The saturation field of the Hubbard model with correlated hopping on the fluorite net

Spin-½ electrons move on an infinite three-dimensional lattice with sites A, B and C in each cell. Each cell's bonds, with the far end's cell offset in brackets, are A–B, A–C, A–C(1,0,0), B–A(1,0,0), A–C(0,1,0), B–A(0,1,0), A–C(0,0,1), B–A(0,0,1). Coordination numbers are 8 for A, and 4 for B and C.

  H = Σ_bonds [−t T_ij + κ(X_ij + X_ji)] + Σ_sites U d_i,

with T_ij = Σ_σ (c†_iσ c_jσ + h.c.), n_i = n_i↑ + n_i↓, d_i = n_i↑ n_i↓ and X_ij = Σ_σ (c†_iσ c_jσ + h.c.) n_i,−σ. Here t = 1, κ = 0.4 and U = 3. There is n = 1 electron per site. A field adds −ω times the total Sᶻ. What is the least ω = ω_c at which the state with all spins up is a ground state?

Bounds are rounded outwards (lower ones down, upper ones up), and Lanczos's values of Δ up; a tiny safety margin can shift even round values. Percentages come from the printed bounds.

A lower bound on ω_c. The polarized state cannot hop, and is an eigenstate of H with energy 0 per site. If one flipped spin changes H by Δ, a dilute gas of them wins for ω < −Δ. Apply 2 S⁻_A − S⁻_B − S⁻_C, summed over the cells R with phase exp(ik·R) at k = (0, 0, 0). Lanczos's recursion from this state has the diagonal elements 0, 3, 3, 3, 3 and squared couplings 8.64, 11.52, 11.12, 43518/3475. Two vectors give Δ = 1.5 − √(2.25 + 8.64) ≤ −1.8000, and further ones −2.5183, −2.8826 and −3.1325.
A larger basis has every configuration, up to translation, that H reaches in a few steps from a flip within one site. With 75 of them, the lowest Δ is about −2.528 at k = (0, 0, 0), −2.347 at (0, 0, π/2), −2.081 at (0, 0, π), −2.088 at (0, π/2, −π/2), −2.275 at (0, π/2, π/2), −1.757 at (0, π, π) and −2.231 at (2π/3, 2π/3, 2π/3). At k = (0, 0, 0) the proved bounds are:
steps | configurations | ω_c is at least
1 | 19 | 1.7999
2 | 75 | 2.5279
3 | 171 | 2.8980
4 | 377 | 3.1471
5 | 633 | 3.3031
The flip can also fall apart. A hole at k = (0, 0, 0) changes H by at most −5.6568, and a distant down electron at k = (0, 0, 0) by at most 1.8687, so ω_c ≥ 3.7881, which is better.

An upper bound. Spread the terms of one cell of H − ωSᶻ − μ Σ n_i over equivalent places in a cluster operator h. The whole is then a positive sum of symmetric copies of h, so if all spins up is lowest in each, it is an exact ground state. The table has the least ω for which this was proved, with each type of term's total shared equally and with the shares optimized. The equivalent sites are B ~ C. Sites are named by position, so B100 is site B of cell (1,0,0).
row | sites | bonds | equal weights | optimized | excess over 3.7881 | seconds
(a) | A000 B000 | 1 | 5.493 | 5.493 | 45% | <0.1
(b) | A000 B000 C001 | 2 | 5.187 | 5.187 | 37% | <0.1
(c) | A000 B000 A001 | 2 | 4.945 | 4.945 | 31% | <0.1
(d) | A000 B000 A001 C001 | 4 | 4.798 | 4.798 | 27% | <0.1
(e) | A000 B000 A001 A010 | 3 | 4.674 | 4.674 | 23% | <0.1
(f) | A000 B000 A001 C001 A010 | 5 | 5.005 | 4.593 | 21% | 0.3
(g) | A000 B000 A001 A010 A100 | 4 | 4.509 | 4.509 | 19% | 0.1
(h) | A000 B000 A001 C001 A010 C010 | 7 | 4.855 | 4.526 | 19% | 0.9
(i) | A000 B000 A001 C001 A010 A100 | 6 | 5.114 | 4.456 | 18% | 0.8
(j) | A000 B000 A001 C001 A010 C010 C011 | 9 | 4.637 | 4.473 | 18% | 2
(k) | A001 B001 A002 A010 A011 C011 A101 | 7 | 4.971 | 4.392 | 16% | 4

Row (a), with sites numbered from 1 as listed, has bonds 12. At ω = 5.5 and μ = 2.91, take
  h = −8 T_12 + 3.2 X_12 + 3.2 X_21 + 3 d_1 + 6 d_2 − 2.91 n_1 − 5.82 n_2 − 5.5 Sᶻ_1 − 11 Sᶻ_2.
All spins up has −16.98. With Sᶻ lower by ½, 1, 3/2, … the lowest levels exceed that by about 0.004, 0.009, 8.74, 16.50. So ω_c ≤ 5.5. The table's 5.493 has a separate certificate, not shown, with less rounded coefficients.

Row (b) has bonds 12 13. At ω = 5.19 and μ = 3.068, take
  h = −8(T_12 + T_13)/2 + 3.2(X_12 + X_13)/2 + 3.2(X_21 + X_31)/2 + 3 d_1 + 6(d_2 + d_3)/2 − 3.068 n_1 − 6.136(n_2 + n_3)/2 − 5.19 Sᶻ_1 − 10.38(Sᶻ_2 + Sᶻ_3)/2.
All spins up has −16.989. The levels exceed that by about 0.006, 0.003, 2.98, 5.19, 10.39, 15.57. So ω_c ≤ 5.19. The table's 5.187 has a separate certificate.

Row (g) has bonds 12 23 24 25. At ω = 4.51 and μ = 3.403, take
  h = −8(T_12 + T_23 + T_24 + T_25)/4 + 3.2(X_12 + X_32 + X_42 + X_52)/4 + 3.2(X_21 + X_23 + X_24 + X_25)/4 + 3(d_1 + d_3 + d_4 + d_5)/4 + 6 d_2 − 3.403(n_1 + n_3 + n_4 + n_5)/4 − 6.806 n_2 − 4.51(Sᶻ_1 + Sᶻ_3 + Sᶻ_4 + Sᶻ_5)/4 − 9.02 Sᶻ_2.
All spins up has −16.974. The levels exceed that by about 0.0005, 0.0008, 0.52, 0.94, 1.45, 1.89, 2.39, 2.85, 8.08, 13.53. So ω_c ≤ 4.51. The table's 4.509 has a separate certificate.

Row (i) has bonds 12 14 23 25 26 34. At ω = 4.46 and μ = 3.437, take
  h = −3.153(T_12 + T_23)/2 − 0.956(T_14 + T_34)/2 − 3.891(T_25 + T_26)/2 + 0.915(X_12 + X_32)/2 + 0.406(X_14 + X_34)/2 + 1.879(X_52 + X_62)/2 + 0.644(X_21 + X_23)/2 + 1.947(X_25 + X_26)/2 + 0.609(X_41 + X_43)/2 + 1.931(d_1 + d_3)/2 + 1.069(d_5 + d_6)/2 + 5.67 d_2 + 0.33 d_4 − 1.667(n_1 + n_3)/2 − 1.77(n_5 + n_6)/2 − 6.125 n_2 − 0.749 n_4 − 2.637(Sᶻ_1 + Sᶻ_3)/2 − 1.823(Sᶻ_5 + Sᶻ_6)/2 − 8.07 Sᶻ_2 − 0.85 Sᶻ_4.
All spins up has −17.001. The levels exceed that by about 0.0009, 0.002, 0.09, 0.29, 0.67, 1.22, 1.75, 2.30, 2.94, 3.78, 8.59, 13.38. So ω_c ≤ 4.46. The table's 4.456 has a separate certificate.

Row (k) is best, and equal weights reach only 4.509. Result: 3.7881 ≤ ω_c ≤ 4.392. So no larger complex can lie more than 0.6039 per flip below the best of the trial states. The upper bound comes from row (k), by a separate certificate that is not shown.